An acceptor in a spherical valence band without spin–orbit coupling in an exchange field

The Luttinger parameters are γ₁ = 1 and γ₂ = γ₃ = −0.2. With spin-1 matrices J, in effective atomic units, H = 0.1p² + 0.6(p·J)² − 0.2J_z − 1/r. Enclose E, the lowest level with F_z = L_z + J_z = 0 and even parity, in the 3D continuum.

Bounds are rounded outwards (lower ones down, upper ones up). Gaps and percentages come from the printed numbers.

The bands' inverse masses are 1.4 and 0.2. At p = 0 the states J_z = 1, 0, −1 have energies −0.2, 0 and 0.2, so the lowest edge is E₀ = −0.2. The kinetic energy is ½p·Gp for a 9×9 matrix G, whose symmetric choice has eigenvalues −1, 0.8 (×5) and 2 (×3). The momenta commute, so 0.6iε_abc J_c can be added to G_ab for free, which makes them 0.2 (×6) and 2.6 (×3).

The kinetic energy is at least 0.1p², and the sector's lowest Coulomb level has n = 1, so E ≥ −1/(2·0.2·1²) − 0.2 ≥ −2.7000. From above, the trial function e^(−λr) with nℓ, m, spin = 1s, 0, 0 has ⟨H⟩ = 0.5λ² − λ, and λ = 1 gives E ≤ −0.5.

To prove E ≥ ε, show that H − ε has no negative eigenvalue. For a share t of the kinetic energy, write H − ε = [t(p² + λ²)/2 − 1/r] + W. The bracket is diagonal in the Sturmians, which are Coulomb functions with the common exponent λ and ⟨1/r⟩ = 1. Its entries are tλn − 1, with n = radial nodes + ℓ + 1, so only the first few are negative. W is a sum of squares ‖Xψ‖². Projecting each Xψ on a few Sturmians can only lower it, and leaves a finite matrix (Bazley–Fox).

Take t = 0.19, λ = 3.5 and ε = −1.3638, so that W = ½p·(G − 0.19)p + diag(0.00005, 0.20005, 0.40005). Drop the last term, which is positive. Let c₁ to c₁₀ be ψ's coefficients on (nℓ, m, spin) = (1s, 0, 0), (2s, 0, 0), (3s, 0, 0), (3d, 1, −1), (3d, 0, 0), (3d, −1, 1), (4s, 0, 0), (4d, 1, −1), (4d, 0, 0), (4d, −1, 1). The bracket is nonnegative on all others, and on these it gives
  −0.335c₁² + 0.33c₂² + 0.995c₃² + 0.995c₄² + 0.995c₅² + 0.995c₆² + 1.66c₇² + 1.66c₈² + 1.66c₉² + 1.66c₁₀².
Projected on n ≤ 3, the term in p·(G − t)p adds
  1.276(c₁ + (√2/3)c₂ − (√3/3)c₃ − (40√2/81)c₄ + (80√6/243)c₅ − (40√2/81)c₆ − (1/3)c₇ − (40√3/243)c₈ + 0.3292c₉ − (40√3/243)c₁₀)²
  + 1.418(c₂ − (√2/2)c₇ − (20√6/81)c₈ + (40√2/81)c₉ − (20√6/81)c₁₀)²
  + 1.919(c₄ − 0.004681c₅ − 0.9809c₆ + (√6/6)c₈ − 0.001911c₉ − 0.4005c₁₀)²
  + 0.03133(c₅ − (20√3/61)c₆ + (√6/6)c₉ − (10√2/61)c₁₀)²
  + 0.06231(c₆ + (√6/6)c₁₀)²
  + 1.599(c₈ − 0.004681c₉ − 0.9809c₁₀)²
  + 0.02611(c₉ − (20√3/61)c₁₀)²
  + 0.05193(c₁₀)².
The sum has the diagonal 0.941, 2.03, 1.42, 3.54, 1.86, 3.54, 2.51, 4.20, 2.52, 4.20. Eliminating c₁₀ down to c₁ gives the pivots 4.20, 2.40, 3.45, 2.04, 3.25, 1.64, 2.41, 1.13, 0.926, 0.021. With no negative pivots, E ≥ −1.3638.

Now every square is projected on n ≤ N + 1 and ℓ ≤ max ℓ + 1. The upper bound is Rayleigh–Ritz's on n ≤ N, with its own λ, and both are checked in interval arithmetic.
N | max ℓ | functions | λ | t | lower | upper | gap/binding | seconds, given λ
1 | 0 | 1 | 3.5 | 0.18 | −1.31 | −0.50 | 0.99 | 0.1
2 | 1 | 2 | 3 | 0.198 | −1.13 | −0.50 | 0.77 | 0.1
3 | 2 | 6 | 2.9 | 0.198 | −1.050 | −0.977 | 0.090 | 0.2
5 | 4 | 17 | 2.9 | 0.196 | −1.027 | −1.0049 | 0.027 | 0.2
7 | 5 | 31 | 2.9 | 0.19 | −1.0207 | −1.0124 | 0.010 | 0.2
10 | 6 | 64 | 2.9 | 0.19 | −1.0169 | −1.01374 | 0.0039 | 0.2
14 | 7 | 104 | 2.9 | 0.19 | −1.0154 | −1.01417 | 0.0015 | 0.2
20 | 8 | 200 | 2.9 | 0.19 | −1.01469 | −1.014261 | 5.3e-4 | 0.4
28 | 10 | 358 | 2.9 | 0.19 | −1.01444 | −1.014278 | 2.0e-4 | 0.7
40 | 13 | 634 | 2.9 | 0.19 | −1.014339 | −1.014281 | 7.1e-5 | 2
The binding energy obeys 0.814281 ≤ E₀ − E ≤ 0.814339, and relative gaps use its lower end. The earlier lower bounds fall short of the best upper one by 207% (heaviest mass) and 43% (the worked projection).

Keeping only the lowest angular momenta, at N = 20 and the same λ, with t searched afresh:
max ℓ | its weight in ψ at N = 40 (uncertified) | lower | upper
0 | 0.6594 | −1.13 | −0.49
2 | 0.3405 | −1.01469 | −1.014259
4 | 1.6e-6 | −1.01469 | −1.014261
6 | 7.5e-12 | −1.01469 | −1.014261

The best Ritz function's moments (uncertified), with the first trial's in brackets, are ⟨1/r⟩ ≈ 2.02 (1.00), ⟨r⟩ ≈ 0.806 (1.50), ⟨p²⟩ ≈ 7.89 (1.00), ⟨J_z⟩ ≈ 0.0204 (0) and ⟨J_z²⟩ ≈ 0.206 (0).

Varying the coefficient of −J_z:
coefficient of −J_z | E₀ | binding at least | at most
0 | 0 | 1.01225 | 1.01239
0.1 | −0.1 | 0.91275 | 0.91289
0.2 | −0.2 | 0.81428 | 0.81434
0.4 | −0.4 | 0.62058 | 0.62085
0.8 | −0.8 | 0.25095 | 0.25194

The sector's lowest level of H + gJ_z is concave in g, and its slope is the mean ⟨J_z⟩. So the chords between lower bounds at ±g and E ≤ −1.014281 enclose that mean.
g | lower at g | lower at −g | mean ≥ | ≤
0.06 | −1.013297 | −1.015774 | 0.0164 | 0.0249
0.006 | −1.014218 | −1.014463 | 0.010 | 0.031
0.0006 | −1.014327 | −1.014351 | −0.08 | 0.12